An acceptor in a spherical valence band without spin–orbit coupling in an exchange field

The Luttinger parameters are γ₁ = 1 and γ₂ = γ₃ = 0.3. With spin-1 matrices J, in effective atomic units, H = 1.1p² − 0.9(p·J)² − 0.2J_z − 1/r. Enclose E, the lowest level with F_z = L_z + J_z = 0 and odd parity, in the 3D continuum.

Bounds are rounded outwards (lower ones down, upper ones up). Gaps and percentages come from the printed numbers.

The bands' inverse masses are 0.4 and 2.2. At p = 0 the states J_z = 1, 0, −1 have energies −0.2, 0 and 0.2, so the lowest edge is E₀ = −0.2. The kinetic energy is ½p·Gp for a 9×9 matrix G, whose symmetric choice has eigenvalues −0.5 (×3), 1.3 (×5) and 4. The momenta commute, so 0.9iε_abc J_c can be added to G_ab for free, which makes them 0.4 (×8) and 5.8.

The kinetic energy is at least 0.2p², and the sector's lowest Coulomb level has n = 2, so E ≥ −1/(2·0.4·2²) − 0.2 ≥ −0.5125. From above, the trial function r e^(−λr) with nℓ, m, spin = 2p, −1, 1 has ⟨H⟩ = 0.56λ² − 0.5λ − 0.2, and λ = 0.45 gives E ≤ −0.3116.

To prove E ≥ ε, show that H − ε has no negative eigenvalue. For a share t of the kinetic energy, write H − ε = [t(p² + λ²)/2 − 1/r] + W. The bracket is diagonal in the Sturmians, which are Coulomb functions with the common exponent λ and ⟨1/r⟩ = 1. Its entries are tλn − 1, with n = radial nodes + ℓ + 1, so only the first few are negative. W is a sum of squares ‖Xψ‖². Projecting each Xψ on a few Sturmians can only lower it, and leaves a finite matrix (Bazley–Fox).

Now every square is projected on n ≤ N + 1 and ℓ ≤ max ℓ + 1. The upper bound is Rayleigh–Ritz's on n ≤ N, with its own λ, and both are checked in interval arithmetic.
N | max ℓ | functions | λ | t | lower | upper | gap/binding | seconds, given λ
2 | 1 | 3 | 1 | 0.398 | −0.417 | −0.359 | 0.28 | 0.09
3 | 2 | 6 | 1 | 0.398 | −0.4067 | −0.379 | 0.14 | 0.1
4 | 3 | 12 | 1 | 0.398 | −0.40514 | −0.4029 | 0.011 | 0.1
6 | 5 | 27 | 1 | 0.398 | −0.404712 | −0.40450 | 0.0010 | 0.2
8 | 6 | 45 | 1 | 0.398 | −0.404656 | −0.404610 | 2.2e-4 | 0.2
11 | 7 | 84 | 1 | 0.398 | −0.4046377 | −0.4046284 | 4.5e-5 | 0.1
15 | 8 | 132 | 1 | 0.398 | −0.4046330 | −0.40463100 | 9.8e-6 | 0.2
21 | 9 | 240 | 1 | 0.398 | −0.40463170 | −0.40463131 | 1.9e-6 | 0.6
29 | 11 | 414 | 1 | 0.398 | −0.404631416 | −0.404631331 | 4.2e-7 | 1
The binding energy obeys 0.204631331 ≤ E₀ − E ≤ 0.204631416, and relative gaps use its lower end. The earlier lower bound falls short of the best upper one by 53% (heaviest mass).

At N = 11 and ε = −0.4046377, W = ½p·(G − 0.398)p + diag(0.0056377, 0.2056377, 0.4056377).

Keeping only the lowest angular momenta, at N = 11 and the same λ, with t searched afresh:
max ℓ | its weight in ψ at N = 29 (uncertified) | lower | upper
1 | 0.9448 | −0.4144 | −0.381
3 | 0.0550 | −0.404665 | −0.404551
5 | 1.5e-4 | −0.4046378 | −0.4046282

The best Ritz function's moments (uncertified), with the first trial's in brackets, are ⟨1/r⟩ ≈ 0.524 (0.225), ⟨r⟩ ≈ 2.51 (5.56), ⟨p²⟩ ≈ 1.18 (0.203), ⟨J_z⟩ ≈ 0.713 (1.00) and ⟨J_z²⟩ ≈ 0.922 (1.00).

Varying the coefficient of −J_z:
coefficient of −J_z | E₀ | binding at least | at most
0 | 0 | 0.31249 | 0.31252
0.1 | −0.1 | 0.24190 | 0.24191
0.2 | −0.2 | 0.20463 | 0.20464
0.4 | −0.4 | 0.16631 | 0.16633
0.8 | −0.8 | 0.13997 | 0.13998

The sector's lowest level of H + gJ_z is concave in g, and its slope is the mean ⟨J_z⟩. So the chords between lower bounds at ±g and E ≤ −0.404631331 enclose that mean.
g | lower at g | lower at −g | mean ≥ | ≤
0.06 | −0.364602347 | −0.449557113 | 0.667 | 0.749
0.006 | −0.400377047 | −0.408933823 | 0.7090 | 0.7171
0.0006 | −0.404203789 | −0.405059560 | 0.7125 | 0.7138